Casimir inequalities for a spin-½ Heisenberg strip with two sites, three triangles and one hexagon per cell

Each cell n ∈ ℤ has spins aₙ and bₙ of length ½ (ħ = 1), and

H = Σₙ [4 (aₙ·bₙ + bₙ·aₙ₊₂ + aₙ·aₙ₊₁ + bₙ·bₙ₊₂) + 3 aₙ·aₙ₊₂].

Bound the ground-state energy per cell, e, in exact rationals by adding angular momenta.

Bounds and percentage ranges are rounded outwards (lower ends down, upper ends up), but a fraction's decimal after ≈ is rounded to the nearest. The gap and percentages come from the printed bounds.

Averaged over n, let x = ⟨aₙ·bₙ + bₙ·aₙ₊₂⟩/2, y = ⟨aₙ·aₙ₊₁⟩, z = ⟨aₙ·aₙ₊₂⟩ and u = ⟨bₙ·bₙ₊₂⟩, so that e = 8x + 4y + 3z + 4u. A block here is two groups of spins, with one coupling inside each and one between them. The pairs in a group of total length A add up to [A(A + 1) − Σs(s + 1)]/2, and groups of lengths A ≥ B have a scalar product in [−B(A + 1), AB]. A block's lowest level, averaged over its images under the lattice's symmetries, is a linear inequality on the means, and a linear program combines these.

Single bonds give x ≥ −3/4, y ≥ −3/4, z ≥ −3/4 and u ≥ −3/4, so e ≥ −6 − 3 − 9/4 − 3 = −57/4 = −14.25.

Blocks of three spins:
- (b₁ + a₃ + b₃)² ≥ 3/4 (spin ½ or more) puts its three pairs' sum at or above (3/4 − 3×3/4)/2, so 2x + u ≥ −3/4 (the last optimum had −9/4).
- (a₁ + a₂ + a₃)² ≥ 3/4 (spin ½ or more) puts its three pairs' sum at or above (3/4 − 3×3/4)/2, so 2y + z ≥ −3/4 (was −9/4).
- a₃·(a₁ + a₅) ≥ −½×(1 + 1), so z ≥ −1/2 (was −3/4).
Then e = 4(2x + u) + 2(2y + z) + z ≥ −3 − 3/2 − 1/2 = −5. An optimal point is x = −1/8, y = −1/8, z = −1/2, u = −1/2. Such blocks of four, five or six gain nothing in x, y, z and u alone.

Bring in the uncoupled p = ⟨aₙ·bₙ₊₂ + bₙ·aₙ₊₄⟩/2 and q = ⟨bₙ·bₙ₊₄⟩, which must cancel in the end:
- (a₁ + b₁ + a₃)² ≥ 3/4 (spin ½ or more) puts its three pairs' sum at or above (3/4 − 3×3/4)/2, so 2x + z ≥ −3/4.
- With b₁ + a₃ + a₅ + b₅ of length 0, 1 or 2, 4 b₃·(b₁ + a₃ + a₅ + b₅) + b₁·a₃ + b₁·a₅ + b₁·b₅ + a₃·a₅ + a₃·b₅ + a₅·b₅ is at least 0 − 3/2 = −3/2, −4 − 1/2 = −9/2 or −6 + 3/2 = −9/2, so 10x + z + 8u + 2p + q ≥ −9/2.
- With b₁ + a₃ of length 0 or 1, −2 b₅·(b₁ + a₃) + b₁·a₃ is at least 0 − 3/4 = −3/4 or −1 + 1/4 = −3/4, so x − 2p − 2q ≥ −3/4.
- a₁·b₃ ≤ ½×½, so p ≤ 1/4.
Then e = (11/15)(2x + z) + (4/15)(10x + z + 8u + 2p + q) + (28/15)(2x + u) + (2/15)(x − 2p − 2q) + 2(2y + z) − (4/15)p ≥ −11/20 − 6/5 − 7/5 − 1/10 − 3/2 − 1/15 = −289/60 ≈ −4.8167. An optimal point is x = −13/60, y = −13/60, z = −19/60, u = −19/60, p = 1/4, q = 1/60.

All two-group blocks of up to six among nine consecutive spins (ordered a₁, b₁, a₂, …), with 13 unknowns, give e ≥ −4.7387 from 13 inequalities, a separate certificate that is not printed. The uncoupled p and q were picked with hindsight, by trying subsets of the means in this program's certificate.

From above, take products of blocks in which two groups at full length are coupled to their least total spin. The projection theorem gives the moments, and a bond between blocks has their product. Periods of 1, 2, 3 and 4 cells were searched.
- Single spins, repeated every four cells: point a₁, b₁, a₂, b₂ up and a₃, b₃, a₄, b₄ down. Then x = (4×1/4 − 4×1/4)/8 = 0, y = (2×1/4 − 2×1/4)/4 = 0, z = −1/4 and u = −1/4, so e ≤ −7/4 = −1.75.
- Pairs, repeated every cell: couple a₁ with b₁ to a singlet, so that ⟨a₁·b₁⟩ = −3/4. Then x = (−3/4 + 0)/2 = −3/8, y = 0, z = 0 and u = 0, so e ≤ −3.
- Up to four spins, repeated every three cells: couple b₁ with b₃ to a singlet, so that ⟨b₁·b₃⟩ = −3/4; couple a₂ + a₄ (spin 1) with b₂ + a₃ (spin 1) to a singlet, so that, for example, ⟨a₂·b₂⟩ = −1/2. Then x = (4×0 − 2×1/2)/6 = −1/6, y = (0 − 2×1/2)/3 = −1/3, z = (2×0 + 1/4)/3 = 1/12 and u = (−3/4 + 2×0)/3 = −1/4, so e ≤ −41/12 ≈ −3.4167.

Numerically, weighted clusters of 13 spins certify e ≥ −4.103 (2 s for the best cluster tried), and a matrix-product state of bond dimension 32 certifies e ≤ −3.823 (1 s). The gap between the rational bounds −4.7387 (from all two-group blocks) and −41/12 is 1.32, about 35% of |e| ≈ 3.823. By the numerical bounds, the rational lower bound's own error is 48 to 70% of that gap.

The matrix-product state has x = −0.1939, y = −0.1924, z = −0.1629, u = −0.2534, p = 0.1213 and q = 0.0020 (uncertified). Its excess over −289/60, which includes its own error, is the sum of each inequality's slack times its multiplier:

inequality | slack | multiplier | product
2x + z ≥ −3/4 | 0.1993 | 11/15 | 0.1462
10x + z + 8u + 2p + q ≥ −9/2 | 0.6155 | 4/15 | 0.1641
2x + u ≥ −3/4 | 0.1088 | 28/15 | 0.2031
x − 2p − 2q ≥ −3/4 | 0.3095 | 2/15 | 0.0413
2y + z ≥ −3/4 | 0.2023 | 2 | 0.4046
p ≤ 1/4 | 0.1287 | 4/15 | 0.0343

These products, from the rounded means, add up to 0.9936.

With coupling J on the x, y and u bonds, e = 2Jx + Jy + 3z + Ju. Keep to coupled pairs. Other blocks then matter too:
- a₂·(a₁ + a₃) ≥ −½×(1 + 1), so y ≥ −1/2.

J | optimal x, y, z, u | e ≥
0 to 6 | −1/8, −1/8, −1/2, −1/2 | −3/2 − (7/8)J
6 to 12 | −1/8, −1/2, 1/4, −1/2 | 3/4 − (5/4)J